How strongly can electrons and light ions of charge 2 bind?

Electrons of charge −1 and principal masses 1, 1 and 5 neutralize ions of charge 2 and mass 4, in three dimensions, with Coulomb forces, in Hartree units. Both are fermions, whose numbers of flavours (spins and valleys, electrons first) are (2, 8), (4, 4), (4, 8), (8, 1) or (8, 8). We bound e, the least energy per ion over all numbers of particles.

The ratios of lower to upper bounds come from the printed numbers, and are rounded up.

Freeze one species, and let the other, with ν flavours and density ρ, move among them. By the Lieb–Thirring inequality its kinetic energy is at least K∫ρ^(5/3), with K = 0.3(6π²/(1.456ν))^(2/3)/m, where the geometric mean mass m is 1.71 for electrons and 4 for ions. Each step is rounded to the safe side.

Baxter's inequality bounds the whole Coulomb energy by −pΣ1/Dᵢ, Dᵢ being a moving particle's distance to the nearest frozen one, and p = 5 for electrons or 8 for ions. Add and subtract μ for each moving particle. Minimizing over ρ, the well (p/r − μ)₊ around each frozen particle costs at most w/√μ, with w = (π²/2)(0.6/K)^(3/2)p³. So e ≥ −2μ − w/√μ for electrons, and −μ − 2w/√μ for ions.

Flavours | (2, 8) | (4, 4) | (4, 8) | (8, 1) | (8, 8)
electrons move: K | 1.307 | 0.8234 | 0.8234 | 0.5187 | 0.5187
w | 191.9 | 383.7 | 383.7 | 767.5 | 767.5
best μ | 13.2 | 21.0 | 21.0 | 33.3 | 33.3
e ≥ | −79.3 | −126 | −126 | −200 | −200
ions move: K | 0.2217 | 0.3520 | 0.2217 | 0.8869 | 0.2217
w | 11250 | 5623 | 11250 | 1406 | 11250
best μ | 502 | 316 | 502 | 126 | 502
e ≥ | −1507 | −949 | −1507 | −377 | −1507

Thomas–Fermi theory keeps the screening. By Teller's theorem its molecules lie above their separate atoms. For an atom of charge z, any screened potential zχ(br)/r with χ(0) = 1 gives E ≥ −1.6π(0.6/K)^(3/2)z^(5/2)I/√b − z²bJ/2, with I = ∫χ^(5/2)dy/√y and J = ∫χ′²dy. The best b turns that into −cz^(7/3)/K.

χ(y) | I, a Beta function | J | c ≤
(1 − y)³, cut at 1 | B(1/2, 17/2) = 0.6169 | 9/5 | 2.329
(1 − y)⁸, cut at 1 | B(1/2, 21) = 0.3891 | 64/15 | 2.283
(1 + y)^(−1) | B(1/2, 2) = 1.3333 | 1/3 | 2.219
(1 + y)^(−5) | B(1/2, 12) = 0.5170 | 25/11 | 2.237

By the Lieb–Oxford inequality, exchange and correlation gain at most 1.64∫ρ^(4/3). A share x of the kinetic energy caps that at 1.64²/(4xK) for each moving particle (all for unit charge; moving ions have z = 1/2, and 16 times the energy). So e ≥ −a/(1 − x) − s/x, which at best is −(√a + √s)², with the atoms' a = 11.19/K and s = 1.3448/K for electrons, and 14.09/K and 10.7584/K for ions. Finally, split H = (T₁ + θV) + (T₂ + (1 − θ)V) to use both kinetic energies. Bounds −A and −B go with the coupling's square, so e ≥ −θ²A − (1 − θ)²B, or −AB/(A + B) at best.

Flavours | (2, 8) | (4, 4) | (4, 8) | (8, 1) | (8, 8)
electrons move: a | 8.562 | 13.59 | 13.59 | 21.58 | 21.58
s | 1.029 | 1.634 | 1.634 | 2.593 | 2.593
e ≥ | −15.6 | −24.7 | −24.7 | −39.2 | −39.2
ions move: a | 63.56 | 40.03 | 63.56 | 15.89 | 63.56
s | 48.53 | 30.57 | 48.53 | 12.14 | 48.53
e ≥ | −224 | −141 | −224 | −55.9 | −224
electrons' θ, by Teller | 0.93 | 0.85 | 0.90 | 0.59 | 0.85
e ≥, both, by Baxter | −75.4 | −112 | −117 | −131 | −177
e ≥, both, by Teller | −14.6 | −21.1 | −22.3 | −23.1 | −33.4

From above, distant atoms with two electrons in one spherical 1s orbital and the direction-averaged reduced mass 60/59 give e ≤ −2.895. Fermi seas at ion density n give tn^(2/3) − un^(1/3), or −u²/(4t) at best.

Flavours | (2, 8) | (4, 4) | (4, 8) | (8, 1) | (8, 8)
t, kinetic | 5.616 | 3.811 | 3.644 | 3.255 | 2.401
u, exchange | 3.622 | 3.743 | 3.259 | 4.831 | 2.970
e ≤, seas | −0.583 | −0.919 | −0.728 | −1.79 | −0.918
best lower/best upper | 5.05 | 7.29 | 7.71 | 7.98 | 11.6

So the matter is stable, and its binding is known to within a factor that runs from 5.05 to 11.6.